Enclosing the natural occupation numbers of acrylic acid

Acrylic acid, C₃H₄O₂, has the SMILES C=CC(=O)O, whose order numbers its heavy atoms. It is held planar, with these (y, z) in Å: C1 (0.29, −1.56), C2 (−0.46, −0.46), C3 (0.17, 0.88), O4 (1.36, 1.12), O5 (−0.77, 1.86), H on C1 (−0.14, −2.56), H on C1 (1.38, −1.49), H on O5 (−0.28, 2.71). The other hydrogens lie on the outer bisectors, with C–H = 1.09 Å. Ĥ is the Coulomb Hamiltonian of 6 π electrons (32 more are frozen) in 5 orbitals: π₁² π₂² π₃² of Hartree–Fock (RHF) in cc-pVDZ, and the 2 virtual π combinations closest to the STO-3G space. Its rounded integrals define a finite-basis problem, not the continuum one. Energies are in mEh, with totals counted from E(RHF) = −265.678 Eh. The Fock levels are π₁ −625 (48% on O5), π₂ −483 (44% each on O4 and O5), π₃ −398 (47% on C2), π₄ 185 (37% on C1) and π₅ 362. Percentages are uncertified weights of orbitals on atoms and, below, of vectors in excitations i → a of the RHF determinant (only the largest are listed).

ψ is the lowest of 50 ¹A′ states (in Cs), and n₁ ≥ … ≥ n₅ are the eigenvalues of its spin-summed one-electron density matrix. Given sharp floors L under its energy and β under the next level, bound them from the energies E and occupations of trial states φ: the normalized Møller–Plesset wavefunctions through a given order. Bounds are rounded outwards. Widths are taken from the printed bounds; other table entries, intermediate steps and diagnostics use unrounded values.

As an exception, sums of occupations come from their rounded bounds. The margin (±) from Weyl's inequality is rounded up.

The second ¹A′ level (44% π₃ → π₄), rounded down, is β = 340. A verified Cholesky factorization of Ĥ − β plus a rank-one term proves that only ψ lies below it (this step needs the whole matrix, and is not timed below). A converged Temple bound gives L ≈ −46.4942. By Eckart, the angle between φ and ψ has sin²θ ≤ (E − L)/(β − L). Half of any orbital's occupation is a probability, sin²α, and no measurement separates two states by more than their angle, so α moves by at most θ. By min–max this holds for each n_k.

Order 2 lies 2.1411 above L, so θ ≤ arcsin √(2.1411/386.494) ≈ 0.07450. Its n₄ = 0.0469 has α = 0.1538, so ψ's lies between 2 sin²(0.1538 − θ) and 2 sin²(0.1538 + θ), in [0.012, 0.103]. Its n₃ = 1.9564 has α = 1.4226, so ψ's lies between 2 sin²(1.4226 − θ) and 2 sin²(1.4226 + θ), in [1.902, 1.990]. Weyl's inequality with the trace distance gives only n₄ = 0.0469 ± 0.149, which does not even prove it positive. The last column divides by the uncertified true n₄ = 0.0732.
φ | dimension | ms to find φ | E − L | θ ≤ | true θ (uncertified) | n₃ of φ | of ψ | n₄ of φ | of ψ | width/n₄
RHF | 1 | <0.1 | 46.5 | 0.355 | 0.24 | 2 | [1.759, 2] | 0 | [0, 0.241] | 3.3
order 1 | 28 | 0.1 | 9.05 | 0.154 | 0.12 | 1.9790 | [1.871, 2] | 0.0233 | [0, 0.134] | 1.8
order 2 | 50 | 0.1 | 2.14 | 0.0745 | 0.060 | 1.9564 | [1.902, 1.990] | 0.0469 | [0.012, 0.103] | 1.2
order 3 | 50 | 0.2 | 0.511 | 0.0364 | 0.029 | 1.9433 | [1.916, 1.965] | 0.0607 | [0.038, 0.089] | 0.70
order 4 | 50 | 0.2 | 0.119 | 0.0176 | 0.014 | 1.9367 | [1.923, 1.949] | 0.0677 | [0.055, 0.081] | 0.36
order 6 | 50 | 0.3 | 0.00620 | 0.00401 | 0.0029 | 1.9322 | [1.9293, 1.9352] | 0.0724 | [0.0694, 0.0754] | 0.082
order 8 | 50 | 0.4 | 0.000350 | 0.000952 | 0.00072 | 1.9315 | [1.9308, 1.9323] | 0.0731 | [0.0724, 0.0739] | 0.020

With order 8's θ ≤ 0.000952:
occupation | φ's natural orbital | in φ | α | in ψ
n₁ | 66% π₁ | 1.99808 | 1.53978 | [1.99795, 1.99820]
n₂ | 66% π₂ | 1.95917 | 1.42743 | [1.9586, 1.9598]
n₃ | 99% π₃ | 1.93153 | 1.38469 | [1.9308, 1.9323]
n₄ | 88% π₄ | 0.07315 | 0.19243 | [0.0724, 0.0739]
n₅ | 89% π₅ | 0.03808 | 0.13842 | [0.0375, 0.0386]

The weak occupations, from n₄ on, add up to [0.1099, 0.1125], while 6 less the others gives [0.1097, 0.1127]. Between 0.02 and 1.98, a common rule for choosing active orbitals, lie n₂ to n₅, and provably no others. Lowering L by 0.1 would widen n₄ to [0.061, 0.086], by 1 to [0.039, 0.117] and by 10 to [0.002, 0.238].

Varying C3–O5 (moving its two sides rigidly), with new orbitals, order 8 gives:
C3–O5 | E − L | β − L | θ ≤ | n₃ of φ | of ψ | n₄ of φ | of ψ
1.20 Å | 0.000205 | 392 | 0.000724 | 1.9327 (π₃) | [1.9321, 1.9332] | 0.0704 (π₄) | [0.0698, 0.0710]
1.36 Å | 0.000350 | 386 | 0.000952 | 1.9315 (π₃) | [1.9308, 1.9323] | 0.0731 (π₄) | [0.0724, 0.0739]
1.50 Å | 0.000441 | 384 | 0.00108 | 1.9301 (π₃) | [1.9293, 1.9310] | 0.0757 (π₄) | [0.0748, 0.0765]
1.60 Å | 0.000483 | 382 | 0.00113 | 1.9292 (π₃) | [1.9283, 1.9301] | 0.0771 (π₄) | [0.0762, 0.0780]

So n₄ rises at each step up to 1.50 Å.